Is the CCSD density matrix that of any state? Bromoketene (BrCHCO) with C1–O at 1.4 Å, (10e, 9o)

The model geometry is planar Cs, with these bond lengths in Å: C1–O 1.16; C1–C2 1.32; C2–Br 1.88; C2–H 1.08. Angles: O–C1–C2 180°, Br–C2–C1 120°, H–C2–C1 122°. From there C1–O is set to 1.4 Å, the pieces moving rigidly. H is the Coulomb Hamiltonian of 10 electrons in the 9 natural orbitals of a ¹A′ CASSCF/def2-SVP solution, with 23 inner orbitals (18 a′, 5 a″) kept full. This finite model is defined by its integrals in double precision, and its lower bounds say nothing about the continuum.

Orbitals (Cs labels; main atomic weights):
1 (a″): π(C1–O); O 2p 65%, C1 2p 30%
2 (a′): σ(C2–Br); Br 4p 53%, C2 2p 33%
3 (a′): σ(C1–O); O 2p 61%, C1 2p 23%
4 (a″): mixed π; C2 2p 54%, O 2p 25%
5 (a′): in-plane π(C1–O); O 2p 70%, C1 2p 28%
6 (a′): in-plane π*(C1–O); C1 2p 61%, O 2p 29%
7 (a″): π*(C1–O, C1–C2); C1 2p 49%, C2 2p 37%
8 (a′): σ*(C1–O); O 2p 33%, C1 2s 29%, C1 2p 23%
9 (a′): σ*(C2–Br); Br 4p 40%, C2 2p 34%

The determinant Φ with occupations |222220000⟩ lies at −2723.0121 hartree. E is H's lowest singlet eigenvalue, in millihartree (mEh) from there, and −E will be called the correlation energy. Which positivity conditions do the CCSD moments break, and does that take the CCSD energy below E?

Energy bounds are rounded outwards (lower ones down, upper ones up), and the Hartree–Fock, MP2, CCSD and CCSD(T) energies towards E. The bounds' gaps, and the percentages that follow, come from the printed numbers.

⟨H⟩ is linear in the one- and two-electron density matrices (the moments), so its minimum under conditions that every state obeys is a lower bound, here certified in interval arithmetic. The minimizing moments are called the optimum. With annihilators a, occupations n = a†a and their total N, ⟨B†B⟩ ≥ 0 for any linear combination B of monomials aa (D), a†a† (Q) or a†a (G). For aaa (T1) or a†aa (T2), the three-electron terms cancel in ⟨B†B + BB†⟩ ≥ 0. The moments are spin-invariant, and obey the sum rules ⟨X(N − 10)⟩ = ⟨XS_z⟩ = 0 for X = 1 or a†a.

Full CI (2,688 ¹A′ functions) gives a state Ψ with the leading weights |222220000⟩ 0.883, |222202000⟩ 0.026, |222020200⟩ 0.018, |221211010⟩ 0.016, |202220002⟩ 0.011, |122211100⟩ 0.010. Ψ proves E ≤ −176.635 and is numerically exact, so a lower bound's gap to that is its own slack. MP2, CCSD (iterated from the CISD amplitudes) and CCSD(T) are floating-point values for the same H, on the restricted Hartree–Fock solution that Φ relaxes to. Its HOMO–LUMO gap is 0.57 hartree. In mEh from Φ, it lies at −3.783, MP2 at −156.691, CCSD at −170.139 and CCSD(T) at −175.325.

The CCSD moments are symmetrized matrix elements between its left (Λ) and right states. They obey the sum rules and give its energy, but since the two states differ, squares need not be positive. Like the optima, they are uncertified. In this selection, n with no arrow counts both spins, and S is an orbital's spin.
rounded mean of | Ψ | CCSD | DQG+T1+T2 | DQG
n₁ | 1.972 | 1.978 | 1.971 | 1.956
n₂ | 1.968 | 1.969 | 1.968 | 1.963
n₃ | 1.955 | 1.957 | 1.953 | 1.948
n₄ | 1.949 | 1.957 | 1.948 | 1.928
n₅ | 1.907 | 1.917 | 1.905 | 1.895
n₆ | 0.094 | 0.084 | 0.096 | 0.132
n₇ | 0.077 | 0.064 | 0.079 | 0.081
n₈ | 0.046 | 0.044 | 0.048 | 0.058
n₉ | 0.031 | 0.030 | 0.031 | 0.040
a†₆↑a†₆↓a₅↓a₅↑ | −0.162 | −0.160 | −0.163 | −0.171
a†₇↑a†₇↓a₄↓a₄↑ | −0.137 | −0.129 | −0.137 | −0.156
a†₉↑a†₉↓a₂↓a₂↑ | −0.108 | −0.108 | −0.108 | −0.116
S₅·S₆ | −0.019 | −0.016 | −0.019 | −0.016
S₃·S₈ | −0.015 | −0.014 | −0.015 | −0.016

An eigenvalue is the least value of a condition's mean square over B with coefficients of norm 1. For the CCSD moments:
condition | eigenvalue | its operator B
D | −0.00032 | 0.87 a₆↓a₆↑ − 0.44 a₈↓a₈↑ + 0.14 a₅↓a₅↑ + …
Q | −0.00034 | 0.87 a†₅↑a†₅↓ − 0.31 a†₃↑a†₃↓ − 0.25 a†₁↑a†₁↓ − 0.24 a†₄↑a†₄↓ + 0.14 a†₆↑a†₆↓ + …
G | −0.00039 | 0.58 a†₁↑a₇↑ + 0.58 a†₁↓a₇↓ − 0.32 a†₄↑a₇↑ − 0.32 a†₄↓a₇↓ − 0.20 a†₅↑a₆↑ + …
T1 | −0.00018 | 0.48 a₈↓a₈↑a₁↑ − 0.41 a₈↑a₆↓a₁↑ − 0.38 a₆↓a₆↑a₁↑ + 0.36 a₈↓a₆↑a₁↑ − 0.25 a₇↑a₆↓a₃↑ + …
T2 | −0.00084 | 0.47 n₆↑a₅↑ + 0.32 n₆↓a₅↑ + 0.28 a†₈↑a₆↑a₃↑ − 0.23 n₅↓a₅↑ + 0.23 a†₇↑a₆↑a₁↑ + …

CCSD violates D, for example on orbitals 3 [σ(C1–O)], 5 [in-plane π(C1–O)], 6 [in-plane π*(C1–O)] and 8 [σ*(C1–O)]. Take B₁ = a₅↑a₃↑ and B₂ = a₈↑a₆↑.
rounded mean of | Ψ | CCSD
B₁†B₁ = n₃↑n₅↑ | 0.93460 | 0.93897
B₂†B₂ = n₆↑n₈↑ | 0.00366 | 0.00178
B₁†B₂ = a†₃↑a†₅↑a₈↑a₆↑ | 0.04375 | 0.04192
In the last column the cross term's size exceeds the Cauchy–Schwarz limit √(0.93897×0.00178) = 0.04088. For B = B₁ − 20B₂, ⟨B†B⟩ = 0.93897 + 400×0.00178 − 40×0.04192 = −0.02583, against 0.64860 in Ψ.

CCSD violates Q, for example on orbitals 3 [σ(C1–O)], 5 [in-plane π(C1–O)] and 6 [in-plane π*(C1–O)]. Take B₁ = a†₆↑a†₆↓, B₂ = a†₅↑a†₅↓ and B₃ = a†₃↑a†₃↓.
rounded mean of | Ψ | CCSD
B₁†B₁ = (1−n₆↑)(1−n₆↓) = 1 − n₆↑ − n₆↓ + n₆↑n₆↓ | 0.93628 | 0.94334
B₂†B₂ = (1−n₅↑)(1−n₅↓) = 1 − n₅↑ − n₅↓ + n₅↑n₅↓ | 0.03033 | 0.02733
B₃†B₃ = (1−n₃↑)(1−n₃↓) = 1 − n₃↑ − n₃↓ + n₃↑n₃↓ | 0.00969 | 0.00875
B₁†B₂ = a₆↓a₆↑a†₅↑a†₅↓ = a†₅↑a†₅↓a₆↓a₆↑ | −0.16207 | −0.15980
B₁†B₃ = a₆↓a₆↑a†₃↑a†₃↓ = a†₃↑a†₃↓a₆↓a₆↑ | −0.01934 | −0.01958
B₂†B₃ = a₅↓a₅↑a†₃↑a†₃↓ = a†₃↑a†₃↓a₅↓a₅↑ | 0.00524 | 0.00545
For B = B₁ + 6B₂ − B₃, the last column gives ⟨B†B⟩ = 0.94334 + 36×0.02733 + 0.00875 − 12×0.15980 + 2×0.01958 − 12×0.00545 = −0.00787, against 0.06881 in Ψ.

CCSD violates G, for example on orbitals 3 [σ(C1–O)], 5 [in-plane π(C1–O)], 6 [in-plane π*(C1–O)] and 8 [σ*(C1–O)]. Take B₁ = a†₈↑a₅↓, B₂ = a†₆↑a₃↓ and B₃ = a†₅↑a₈↓.
rounded mean of | Ψ | CCSD
B₁†B₁ = n₅↓(1−n₈↑) = n₅↓ − n₅↓n₈↑ | 0.93833 | 0.94290
B₂†B₂ = n₃↓(1−n₆↑) = n₃↓ − n₃↓n₆↑ | 0.93798 | 0.94274
B₃†B₃ = (1−n₅↑)n₈↓ = n₈↓ − n₅↑n₈↓ | 0.00783 | 0.00619
B₁†B₂ = a†₅↓a₈↑a†₆↑a₃↓ = −a†₅↓a†₆↑a₈↑a₃↓ | 0.00308 | 0.00325
B₁†B₃ = a†₅↓a₈↑a†₅↑a₈↓ = −a†₅↑a†₅↓a₈↓a₈↑ | 0.02172 | 0.02240
B₂†B₃ = a†₃↓a₆↑a†₅↑a₈↓ = a†₃↓a†₅↑a₈↓a₆↑ | 0.07518 | 0.07417
For B = B₁ + 3B₂ − 36B₃, the last column gives ⟨B†B⟩ = 0.94290 + 9×0.94274 + 1296×0.00619 + 6×0.00325 − 72×0.02240 − 216×0.07417 = −0.16422, against 1.74359 in Ψ.

The lower bounds L are:
conditions | L | gap over −E | seconds
DQ | −1712.754 | 870% | 1.1
DQG | −197.528 | 12% | 1.5
DQG+T1 | −186.693 | 5.7% | 4.0
DQG+T1+T2 | −178.064 | 0.81% | 30
Each comes with an identity ⟨H⟩ − L = a sum of squares, which holds for any moments that obey the sum rules. Split by condition, the certificates found give, in mEh:
certificate | moments | D | Q | G | T1 | T2 | rounding | ⟨H⟩ − L
DQ | Ψ | 274.285 | 1261.834 | – | – | – | 0.000 | 1536.119
DQ | CCSD | 270.477 | 1272.139 | – | – | – | −0.001 | 1542.615
DQG | Ψ | 0.992 | 4.138 | 15.762 | – | – | 0.001 | 20.893
DQG | CCSD | 0.761 | 4.135 | 22.494 | – | – | −0.001 | 27.389
DQG+T1 | Ψ | 0.167 | 0.733 | 4.918 | 4.240 | – | 0.000 | 10.058
DQG+T1 | CCSD | 0.179 | 0.716 | 11.884 | 3.776 | – | −0.001 | 16.554
DQG+T1+T2 | Ψ | 0.005 | 0.023 | 0.535 | 0.003 | 0.861 | 0.002 | 1.429
DQG+T1+T2 | CCSD | 0.012 | 0.062 | 2.850 | 0.004 | 4.997 | 0.000 | 7.925

CCSD is at least 6.496 mEh above E (about 3.7% of −E), although no state has its moments. CCSD(T) is at least 1.310 mEh above E (about 0.74% of −E). MP2 is at least 19.944 mEh above E (about 11% of −E).